Ising model on the cation lattice of the Th₃P₄ structure type, with J₁, J₂ and Y

The infinite cation lattice of the Th₃P₄ structure type has sites (1,0,−2), (−2,1,0), (2,3,0), (0,−2,1), (3,0,2), (0,2,3), repeated with periods (4,4,4), (4,−4,4) and (−4,4,4), with metric R² = x² + y² + z². Each site has a spin σ = ±1, and H = Σ J σᵢσⱼ + Σ Y σᵢσⱼσₖσₗ, counting each pair once, with couplings labelled by symmetry class. Y acts on every image of the tetrahedron (1,0,−2), (−1,4,−2), (−2,1,0), (2,3,0) (1 per site).

class | R² | example | pairs per site
1 | 14 | (−2,1,0) to (0,−2,1) | 4
2 | 20 | (−2,1,0) to (2,3,0) | 2

Bound the ground-state energy per site, E₀, for (J₁, J₂, Y) = (4, 1, 2) and (3, 1, −1).

With spatial averages C = ⟨σᵢσⱼ⟩ and U = ⟨σᵢσⱼσₖσₗ⟩, the energy per site is E = 4J₁C₁ + 2J₂C₂ + YU. An inequality that holds in every state of a small cluster can be averaged over all the cluster's symmetry images. That makes it a linear constraint on these moments in any configuration, periodic or not. Below, a, b, c, … are the values on a cluster's sites, in order, and brackets give the classes of their pairs. Each step adds a constraint that the last optimum violates, and minimizes E again. The steps were picked from a wider search, with the final certificate known.

For (4, 1, 2), E = 16C₁ + 2C₂ + 2U. Term by term, E ≥ −20 at the moments (C₁, C₂, U) = (−1, −1, −1).
On the equilateral triangle a (1,0,−2), b (−2,1,0), c (0,−2,1) [all pairs in class 1], ⟨(a+b+c)²⟩ = 3 + 6C₁ ≥ 1, as the sum is odd, so L₁ = 1 + 3C₁ ≥ 0. It was −2 at the last optimum; now linear programming gives E ≥ −28/3 at (−1/3, −1, −1).
On the triangle a (1,0,−2), b (−2,1,0), c (2,3,0) [ab, ac in class 1; bc in 2], (a+b+c)² ≥ 1 gives L₂ = 1 + 2C₁ + C₂ ≥ 0. It was −2/3; now E ≥ −8 at (−1/3, −1/3, −1).
On the tetrahedron a (1,0,−2), b (−1,4,−2), c (−2,1,0), d (2,3,0) [ac, ad, bc, bd in 1; ab, cd in 2; abcd in U], ⟨(1−a)(1−b)(1−c)(1−d) + (1+a)(1+b)(1+c)(1+d)⟩ = 2 + 8C₁ + 4C₂ + 2U, so L₃ = 1 + 4C₁ + 2C₂ + U ≥ 0. It was −2; now E ≥ −6 at (−1/3, 2/3, −1).
On the tetrahedron a (1,0,−2), b (−1,4,−2), c (−2,1,0), d (2,3,0), add these lines, whose means follow the arrows:
  −(ab + cd) → −2C₂
  abcd → U
Over 2⁴ states the least sum is −1, so L₄ = 1 − 2C₂ + U ≥ 0. It was −4/3; now E ≥ −16/3 at (−1/3, 1/3, −1/3).
The certificate is E + 16/3 = (10/3)L₁ + (3/2)L₃ + (1/2)L₄, in which no term is negative. From above, a search of periodic cells suggests σ = −1 only where z ≡ 0, 1 mod 4 (6-site cell). Per cell 16 of 24 and 4 of 12 pairs are antiparallel, which matches the optimum, so E₀ = −16/3.
Relative to the ordering energy (a uniformly random configuration’s energy minus this one’s), 16/3, the gap went 275%, 75%, 50%, 13%, 0, and dropping one constraint reopens it to 125% (L₁), 50% (L₃) or 13% (L₄). For general couplings the multipliers are (4J₁ − 2J₂ − 2Y)/3 on L₁, (J₂ + Y)/2 on L₃ and (Y − J₂)/2 on L₄. Varying J₂ alone, the proof holds for −2 ≤ J₂ ≤ 2. Below −2 the structure is beaten by σ = −1 only where z ≡ 1 mod 2 (6-site cell), with moments (−1/3, 1, 1). Above 2 it is beaten by σ = −1 only at (1,0,−2), (6,1,0), (2,3,0), (0,−2,1), (0,6,1), (−5,0,2), (−3,4,2), (2,−3,4), (−2,−1,4), (4,2,5), (−1,4,6), with periods (8,8,0), (8,0,8), (0,8,8) (24-site cell), with moments (−1/3, −1/6, 2/3).

For (3, 1, −1), E = 12C₁ + 2C₂ − U. With L₁ to L₄, E ≥ −17/3 at (−1/3, −1/3, 1).
On a cluster of 18 sites, optimized weights (not listed), checked on all 2¹⁸ states, give L₅ = 35 + 64C₁ + 22C₂ − 9U ≥ 0. It was −8/3; now E ≥ −179/33 at (−1/3, −7/33, 1).
The certificate is E + 179/33 = (68/33)L₁ + (1/11)L₅ + (2/11)(1 − U). Take σ = −1 only at (1,0,−10), (6,1,−8), (2,3,−8), (0,−2,−7), (0,6,−7), (−5,0,−6), (−3,4,−6), (2,−3,−4), (−2,−1,−4), (4,2,−3), (−1,−4,−2), (−1,4,−2), (1,8,−2), (4,−2,−1), (−2,1,0), (2,3,0), (−5,0,2), (5,4,2), (0,−6,3), (0,2,3), (2,−3,4), (6,−1,4), (1,0,6), (−1,4,6), (4,6,7), (2,−5,8), (−2,1,8), (6,1,8), (0,6,9), (3,0,10), with periods (8,8,0), (8,−8,0), (4,4,20) (60-site cell). Per cell 160 of 240 and 72 of 120 pairs are antiparallel, and the moments are (−1/3, −1/5, 11/15), so −179/33 ≤ E₀ ≤ −77/15. The gap, (1/11)·(8/3) + (2/11)·(4/15) = 16/55, comes from L₅ = 8/3 and 1 − U = 4/15. The search did not close it.
Relative to the ordering energy, 77/15, the gap went 10%, 5.7%, and dropping one constraint widens it to 56% (L₁) or 10% (L₅). The simpler choice of σ = −1 only at (1,0,−2), (6,1,0), (2,3,0), (0,−2,1), (0,6,1), (−5,0,2), (−3,4,2), (2,−3,4), (−2,−1,4), (4,2,5), (−1,4,6), with periods (8,8,0), (8,0,8), (0,8,8) (24-site cell) has moments (−1/3, −1/6, 2/3), so the certificate's nonzero terms are L₅ = 4 and 1 − U = 1/3, and it lies (1/11)·4 + (2/11)·(1/3) = 14/33 above the lower bound.

The searches whose results were kept took 3 s.